Magnetization curves of an Ising model on the breathing kagome lattice, with J₁, J₂, J₃, J₄ and J₄′

The infinite breathing kagome lattice has sites (0,0), (2,0), (0,2), repeated with periods (5,0) and (0,5), with metric R² = x² + xy + y². Each site has a spin σ = ±1, and H = Σ J σᵢσⱼ, counting each pair once, with couplings labelled by symmetry class.

class | R² | example | pairs per site
1 | 4 | (0,0) to (2,0) | 1
2 | 9 | (−3,0) to (0,0) | 1
3 | 19 | (−3,0) to (0,2) | 2
4 | 25 | (0,0) to (5,0) | 2
4′ | 25 | (0,2) to (5,2) | 1

Bound the least energy per site E₀ at each magnetization M from 0 to 1, for (J₁, J₂, J₃, J₄, J₄′) = (10, 3, 1, 1, 1) and (10, 2, 1, 1, 1).

With spatial averages M = ⟨σ⟩ and C = ⟨σᵢσⱼ⟩, the energy per site is E = J₁C₁ + J₂C₂ + 2J₃C₃ + 2J₄C₄ + J₄′C₄′. An inequality that holds in every state of a small cluster can be averaged over all the cluster's symmetry images. That makes it a linear constraint on these moments in any configuration, periodic or not. Below, a, b, c, … are the values on a cluster's sites, in order, and brackets give the classes of their pairs. Coexisting domains of two structures attain the chord between their points (M, E). Kanamori's method proves a chord to be E₀ by writing E minus the chord as a sum of nonnegative terms.

For (10, 3, 1, 1, 1), E = 10C₁ + 3C₂ + 2C₃ + 2C₄ + C₄′. A search of periodic cells suggests these structures, with moments (M, C₁, C₂, C₃, C₄, C₄′):
I: σ = −1 only where 2x + y ≡ 0, 2, 9 mod 10 (6-site cell); (0, −1/3, −1/3, 1/3, −1/3, −1/3); E = −14/3
II: σ = −1 only where x − y ≡ 0, 2, 3, 12, 13, 15, 22, 23 mod 30 (18-site cell); (1/9, −1/3, −1/3, 1/3, −1/9, −7/9); E = −14/3
III: σ = −1 only where 2x − y ≡ 0, 8, 9, 13, 19, 20, 29 mod 30 (18-site cell); (2/9, −1/3, −1/3, 1/3, 0, −5/9); E = −38/9
IV: σ = −1 only where 2x + y ≡ 0, 9 mod 10 (6-site cell); (1/3, −1/3, −1/3, 1/3, 1/3, −1/3); E = −10/3
V: σ = −1 only at (0,0), (5,2), (−3,5), with periods (10,0), (0,10) (12-site cell); (1/2, 0, 0, 1/2, 0, 0); E = 1
VI: σ = −1 only where x − y ≡ 2, 13 mod 20 (12-site cell); (2/3, 1/3, 1/3, 1/3, 1/3, 1/3); E = 6
VII: σ = +1 everywhere; (1, 1, 1, 1, 1, 1); E = 18

On the equilateral triangle a (0,−3), b (−3,0), c (0,0) [all pairs in class 2], ⟨(a+b+c)²⟩ = 3 + 6C₂ ≥ 1, as the sum is odd, so L₁ = 1 + 3C₂ ≥ 0.
On the equilateral triangle a (0,0), b (2,0), c (0,2) [all pairs in class 1], (a+b+c)² ≥ 1 gives L₂ = 1 + 3C₁ ≥ 0.
On a (0,0), b (2,0), c (5,0), d (0,2), e (0,5) [ab, ad, bd in class 1; bc, de in 2; be, cd in 3; ac, ae in 4; ce in 4′], ⟨(a+b+c+d+e)²⟩ = 5 + 6C₁ + 4C₂ + 4C₃ + 4C₄ + 2C₄′ ≥ 1, so L₃ = 2 + 3C₁ + 2C₂ + 2C₃ + 2C₄ + C₄′ ≥ 0.
Chord I–II is exact, as E + 14/3 = (1/3)L₁ + (7/3)L₂ + L₃ ≥ 0.
On a (2,0), b (5,0), c (0,2), d (5,2), e (0,5), f (2,5) [ac, bd, ef in 1; ab, ce, df in 2; ad, ae, bc, bf, cf, de in 3; af, be, cd in 4′], ⟨(a+b+c+d+e+f−1)²⟩ = 7 − 12M + 6C₁ + 6C₂ + 12C₃ + 6C₄′ ≥ 1, so L₄ = 1 − 2M + C₁ + C₂ + 2C₃ + C₄′ ≥ 0.
On a (2,−5), b (0,−3), c (−3,0), d (0,0), e (2,0), f (−5,2), g (0,2), add these lines, whose means follow the arrows:
  −(a + b + c + e + f + g) → −6M
  ab + cf + de + dg + eg → 5C₁
  2bc + bd + cd → 4C₂
  be + cg → 2C₃
  ac + bf + bg + ce → 4C₄
  ae + fg → 2C₄′
Over 2⁷ states the least sum is −5, so L₅ = 5 − 6M + 5C₁ + 4C₂ + 2C₃ + 4C₄ + 2C₄′ ≥ 0.
On a (5,−3), b (0,0), c (2,0), d (5,0), e (0,2), f (5,2), g (2,5), add:
  −2(a + b + c + d + e + f) → −12M
  2(bc + be + ce + df) → 8C₁
  2(ac + ad + cd) + fg → 7C₂
  2(ab + cf + de) → 6C₃
  2(ae + af + bd) → 6C₄
  2ef → 2C₄′
  bf − bg → 0, in a further class 5, with R² = 39
Over 2⁷ states the least sum is −7, so L₆ = 7 − 12M + 8C₁ + 7C₂ + 6C₃ + 6C₄ + 2C₄′ ≥ 0.
Chord II–III is not proved: E − (4M − 26/5) = (1/5)L₁ + (12/5)L₂ + (1/5)L₄ + (1/5)L₅ + (1/5)L₆ ≥ 0 falls 4/45 short.
On a (0,−5), b (2,−5), c (0,−3), d (−5,0), e (−3,0), f (0,0), g (2,0), k (−5,2), l (0,2), add:
  −2(a + b + d + g + k + l) − 4(c + e + f) → −24M
  2(ac + bc + de + ek + fg + fl) + ab + dk + gl → 15C₁
  2(ce + cf + ef) → 6C₂
  ae + bf + cd + cg + el + fk → 6C₃
  af + be + ck + cl + df + eg → 6C₄
  ad + bg + kl → 3C₄′
Over 2⁹ states the least sum is −12, so L₇ = 4 − 8M + 5C₁ + 2C₂ + 2C₃ + 2C₄ + C₄′ ≥ 0.
Chord III–IV is exact, as E − (8M − 6) = (1/3)L₁ + (5/3)L₂ + L₇ ≥ 0.
On (−3,0), (0,0) [in class 2], L₈ = ⟨(1−a)(1−b)⟩ = 1 − 2M + C₂ ≥ 0.
On (0,0), (2,0) [in class 1], L₉ = ⟨(1−a)(1−b)⟩ = 1 − 2M + C₁ ≥ 0.
On the sites of L₃, ⟨(a+b+c+d+e−2)²⟩ = 9 − 20M + 6C₁ + 4C₂ + 4C₃ + 4C₄ + 2C₄′ ≥ 1, so L₁₀ = 4 − 10M + 3C₁ + 2C₂ + 2C₃ + 2C₄ + C₄′ ≥ 0.
Chord IV–V is exact, as E − (26M − 12) = L₈ + 7L₉ + L₁₀ ≥ 0.
On (0,2), (5,2) [in class 4′], L₁₁ = ⟨(1−a)(1−b)⟩ = 1 − 2M + C₄′ ≥ 0.
On a (5,−3), b (0,0), c (2,0), d (5,0), e (7,0), f (0,2), g (5,2), k (0,5), l (2,5), m (0,7), add:
  −2(k + l) − 10(b + e) − 12(a + c + d + f + g) → −84M
  3(bc + bf + cf + de + dg + eg) + kl + km + lm → 21C₁
  4cd + 3(ac + ad) + fk + gl → 12C₂
  3(ab + ae + cg + df) → 12C₃
  3(af + ag + bd + ce) → 12C₄
  3fg → 3C₄′
  2(bg + ef) − (bl + cm + dm + ek) → 0, in class 5
  2be − (bm + em) → 0, in a further class 6′, with R² = 49
Over 2¹⁰ states the least sum is −36, so L₁₂ = 12 − 28M + 7C₁ + 4C₂ + 4C₃ + 4C₄ + C₄′ ≥ 0.
Chord V–VI is exact, as E − (30M − 14) = L₈ + (13/2)L₉ + (1/2)L₁₁ + (1/2)L₁₂ ≥ 0.
On (0,0), (5,0) [in class 4], L₁₃ = ⟨(1−a)(1−b)⟩ = 1 − 2M + C₄ ≥ 0.
On (−3,0), (0,2) [in class 3], L₁₄ = ⟨(1−a)(1−b)⟩ = 1 − 2M + C₃ ≥ 0.
Chord VI–VII is exact, as E − (36M − 18) = 3L₈ + 10L₉ + L₁₁ + 2L₁₃ + 2L₁₄ ≥ 0.

So in a field, with energy E − hM, M = 1/3 for 8 < h < 26, M = 1/2 for 26 < h < 30, M = 2/3 for 30 < h < 36 and M = 1 for h > 36. This leaves out the structures next to an unproved chord. A linear program at fixed M also bounds E₀, starting from the range that the one-site moment leaves each term alone (Fréchet's inequalities). The table gives its bound at the M of I, II, III, IV, V and VI as larger clusters are admitted, and the worst gap there, relative to the 16/3 by which IV beats a random arrangement with the same M, which has E = 2.

M | 0 | 1/9 | 2/9 | 1/3 | 1/2 | 2/3 | gap
each term alone (Fréchet) | −18 | −14 | −10 | −6 | 0 | 6 | 250%
plus L on ≤ 3 sites | −28/3 | −74/9 | −64/9 | −6 | 0 | 6 | 88%
plus L on ≤ 5 sites | −14/3 | −14/3 | −40/9 | −10/3 | 1 | 6 | 4.2%
plus L on ≤ 6 sites | −14/3 | −14/3 | −40/9 | −10/3 | 1 | 6 | 4.2%
plus L on ≤ 7 sites | −14/3 | −14/3 | −116/27 | −10/3 | 1 | 6 | 1.4%
plus L on ≤ 9 sites | −14/3 | −14/3 | −38/9 | −10/3 | 1 | 6 | 0
plus L on ≤ 10 sites | −14/3 | −14/3 | −38/9 | −10/3 | 1 | 6 | 0

For (10, 2, 1, 1, 1), E = 10C₁ + 2C₂ + 2C₃ + 2C₄ + C₄′. The candidates are:
I: M = 0, E = −13/3
II: M = 1/9, E = −13/3
VIII: σ = −1 only where 2x − y ≡ 0, 3, 8, 13, 19, 20, 24, 25, 33, 34, 38, 44, 45, 54 mod 55 (33-site cell); (5/33, −1/3, −7/33, 5/33, −5/33, −5/11); E = −139/33
III: M = 2/9, E = −35/9
IV: M = 1/3, E = −3
V: M = 1/2, E = 1
VI: M = 2/3, E = 17/3
VII: M = 1, E = 17

Chord I–II is exact, as E + 13/3 = (7/3)L₂ + L₃ ≥ 0.
On a (−3,−5), b (0,−5), c (2,−5), d (5,−5), e (−5,−3), f (0,−3), g (5,−3), k (−5,0), l (−3,0), m (0,0), o (2,0), p (−5,2), r (0,2), s (−5,5), t (−3,5), add:
  −(a + d + e + g + s + t) − 2(b + c + k + o + p + r) − 4(f + l + m) → −30M
  3(bc + bf + cf + kl + kp + lp + mo + mr + or) + ae + dg + st → 30C₁
  5(fl + fm + lm) + ab + cd + ek + go + ps + rt → 21C₂
  2(bl + cm + fk + fo + lr + mp) + af + df + el + gm + ls + mt → 18C₃
  3(bm + cl + fp + fr + km + lo) + ac + bd + ep + gr + ks + ot → 24C₄
  al + bk + co + dm + ef + fg + lt + ms + pr → 9C₄′
Over 2¹⁵ states the least sum is −24, so L₁₅ = 8 − 10M + 10C₁ + 7C₂ + 6C₃ + 8C₄ + 3C₄′ ≥ 0.
Chord II–VIII is exact, as E − (3M − 14/3) = (29/12)L₂ + (1/4)L₄ + (1/4)L₁₅ ≥ 0.
Chord VIII–III is not proved: E − ((32/7)M − 523/105) = (229/105)L₂ + (6/35)L₄ + (11/35)L₇ + (6/35)L₁₅ ≥ 0 falls 8/105 short, at moments (1/5, −1/3, −1/3, 1/3, −1/15, −3/5) for which no structure was found.
Chord III–IV is exact, as E − (8M − 17/3) = (5/3)L₂ + L₇ ≥ 0.
Chord IV–V is exact, as E − (24M − 11) = 7L₉ + L₁₀ ≥ 0.
Chord V–VI is exact, as E − (28M − 13) = (13/2)L₉ + (1/2)L₁₁ + (1/2)L₁₂ ≥ 0.
Chord VI–VII is exact, as E − (34M − 17) = 2L₈ + 10L₉ + L₁₁ + 2L₁₃ + 2L₁₄ ≥ 0.
So M = 1/9 for 0 < h < 3, M = 1/3 for 8 < h < 24, M = 1/2 for 24 < h < 28, M = 2/3 for 28 < h < 34 and M = 1 for h > 34. This leaves out the structures next to an unproved chord.

The searches whose results were kept took 2 s.